Temple's inequality by Wick ordering in two dimensions

(a) A particle in two dimensions has H = −∇² + V with V = x⁴/10 + y⁴ + x²y + x² + y² (ħ²/2m = 1). E₀ is its lowest energy. Enclose E₀ from the mean and variance of H in a Gaussian.
(b) As in (a), with V = x⁴/2 + y⁴ + x²y + x² + y².
(c) As in (a), with V = 2x⁴ + y⁴ + x²y + x² + y².

Bounds are rounded outwards (lower ones down, upper ones up), and energy variances are rounded up. Gaps and percentages come from the rounded numbers as printed.

(a) The ground state is unchanged by every reversal of coordinates that keeps V; let E₁ be the next such level. With V₀ = 4x²/9 + 16y²/9,
  V − V₀ = (1/10)(x² − 5y²/2 + 5/18)² + (3/8)(y² − 23/27)² + (1/2)(xy + x)² − 68/243
V₀'s first such excited state is the one that grows as x² times its Gaussian, at 2/3 + 4/3 + 4/3 + 4/3 = 14/3, so E₁ ≥ 14/3 − 68/243 > 43/10 = ρ. If E₁ ≥ ρ, then (H − E₀)(H − ρ) ≥ 0, so a state of mean energy η < ρ and variance σ² gives Temple's bounds η − σ²/(ρ − η) ≤ E₀ ≤ η.

If a Gaussian φ² gives x the variance α, the Wick powers :x²: = x² − α, :x³: = x³ − 3αx and :x⁴: = x⁴ − 6αx² + 3α² are orthogonal, with ⟨(:xⁿ:)²⟩ = n!αⁿ. Mixed powers are their products. In them, the constant term of Hφ/φ is η and the rest gives σ².

Take φ = e^(−x²/2 − y²), with variances (1/2, 1/4). Then
  Hφ/φ = x⁴/10 + y⁴ + x²y − 3y² + 3
    = (1/10):x⁴: + :y⁴: + :x²y: + (3/10):x²: − (3/2):y²: + (1/2):y: + 201/80
  σ² = (1/10)²(3/2) + (3/32) + (1/8) + (3/10)²(1/2) + (3/2)²(1/8) + (1/2)²(1/4) ≤ 0.623
with 45% of that from :y²:. So η = 201/80 and E₀ ≥ 201/80 − 0.623/(43/10 − 201/80) > 2.163.

Take φ = e^(−2x²/3 − 5y²/6), with variances (3/8, 3/10). Then
  Hφ/φ = x⁴/10 + y⁴ + x²y − 7x²/9 − 16y²/9 + 3
    = (1/10):x⁴: + :y⁴: + :x²y: − (199/360):x²: + (1/45):y²: + (3/8):y: + 7959/3200
  σ² = (1/10)²(243/512) + (243/1250) + (27/320) + (199/360)²(9/32) + (1/45)²(9/50) + (3/8)²(3/10) ≤ 0.412
with 47% of that from :y⁴:. So η = 7959/3200 and E₀ ≥ 7959/3200 − 0.412/(43/10 − 7959/3200) > 2.259.

So 2.259 ≤ E₀ ≤ 2.488, a gap of 9.5% of the zero-point energy. Numerically (uncertified) E₀ ≈ 2.4219. On the same scale the lower bounds 2.163 and 2.259 miss it by 11% and 6.7%, and the upper bounds 2.513 and 2.488 by 3.8% and 2.7%.

(b) With V₀ = x² + 9y²/4,
  V − V₀ = (1/2)(x² − y²/2 − 1/2)² + (7/8)(y² − 6/7)² + (1/2)(xy + x)² − 43/56
V₀'s first such excited state is the one that grows as y times its Gaussian, at 1 + 3/2 + 3 = 11/2, so E₁ ≥ 11/2 − 43/56 > 47/10 = ρ.

Take φ = e^(−x² − y²), with variances (1/4, 1/4). Then
  Hφ/φ = x⁴/2 + y⁴ + x²y − 3x² − 3y² + 4
    = (1/2):x⁴: + :y⁴: + :x²y: − (9/4):x²: − (3/2):y²: + (1/4):y: + 89/32
  σ² = (1/2)²(3/32) + (3/32) + (1/32) + (9/4)²(1/8) + (3/2)²(1/8) + (1/4)²(1/4) ≤ 1.08
with 59% of that from :x²:. So η = 89/32 and E₀ ≥ 89/32 − 1.08/(47/10 − 89/32) > 2.218.

Take φ = e^(−3x²/4 − 7y²/8), with variances (1/3, 2/7). Then
  Hφ/φ = x⁴/2 + y⁴ + x²y − 5x²/4 − 33y²/16 + 13/4
    = (1/2):x⁴: + :y⁴: + :x²y: − (1/4):x²: − (39/112):y²: + (1/3):y: + 1041/392
  σ² = (1/2)²(8/27) + (384/2401) + (4/63) + (1/4)²(2/9) + (39/112)²(8/49) + (1/3)²(2/7) ≤ 0.363
with 44% of that from :y⁴:. So η = 1041/392 and E₀ ≥ 1041/392 − 0.363/(47/10 − 1041/392) > 2.478.

So 2.478 ≤ E₀ ≤ 2.656, a gap of 6.8% of the zero-point energy. Numerically (uncertified) E₀ ≈ 2.6145. On the same scale the lower bounds 2.218 and 2.478 miss it by 15% and 5.2%, and the upper bounds 2.782 and 2.656 by 6.4% and 1.6%.

(c) With V₀ = 9x²/4 + 9y²/4,
  V − V₀ = 2(x² − y²/8 − 7/16)² + (31/32)(y² − 47/62)² + (1/2)(xy + x)² − 233/248
V₀'s first such excited state is the one that grows as y times its Gaussian, at 3/2 + 3/2 + 3 = 6, so E₁ ≥ 6 − 233/248 > 5 = ρ.

Take φ = e^(−x² − y²), with variances (1/4, 1/4). Then
  Hφ/φ = 2x⁴ + y⁴ + x²y − 3x² − 3y² + 4
    = 2:x⁴: + :y⁴: + :x²y: − (3/2):y²: + (1/4):y: + 49/16
  σ² = 2²(3/32) + (3/32) + (1/32) + (3/2)²(1/8) + (1/4)²(1/4) ≤ 0.797
with 47% of that from :x⁴:. So η = 49/16 and E₀ ≥ 49/16 − 0.797/(5 − 49/16) > 2.651.

Take φ = e^(−x² − 7y²/8), with variances (1/4, 2/7). Then
  Hφ/φ = 2x⁴ + y⁴ + x²y − 3x² − 33y²/16 + 15/4
    = 2:x⁴: + :y⁴: + :x²y: − (39/112):y²: + (1/4):y: + 297/98
  σ² = 2²(3/32) + (384/2401) + (1/28) + (39/112)²(8/49) + (1/4)²(2/7) ≤ 0.609
with 62% of that from :x⁴:. So η = 297/98 and E₀ ≥ 297/98 − 0.609/(5 − 297/98) > 2.721.

So 2.721 ≤ E₀ ≤ 3.031, a gap of 10% of the zero-point energy. Numerically (uncertified) E₀ ≈ 2.9907. On the same scale the lower bounds 2.651 and 2.721 miss it by 11% and 9.0%, and the upper bounds 3.063 and 3.031 by 2.4% and 1.3%.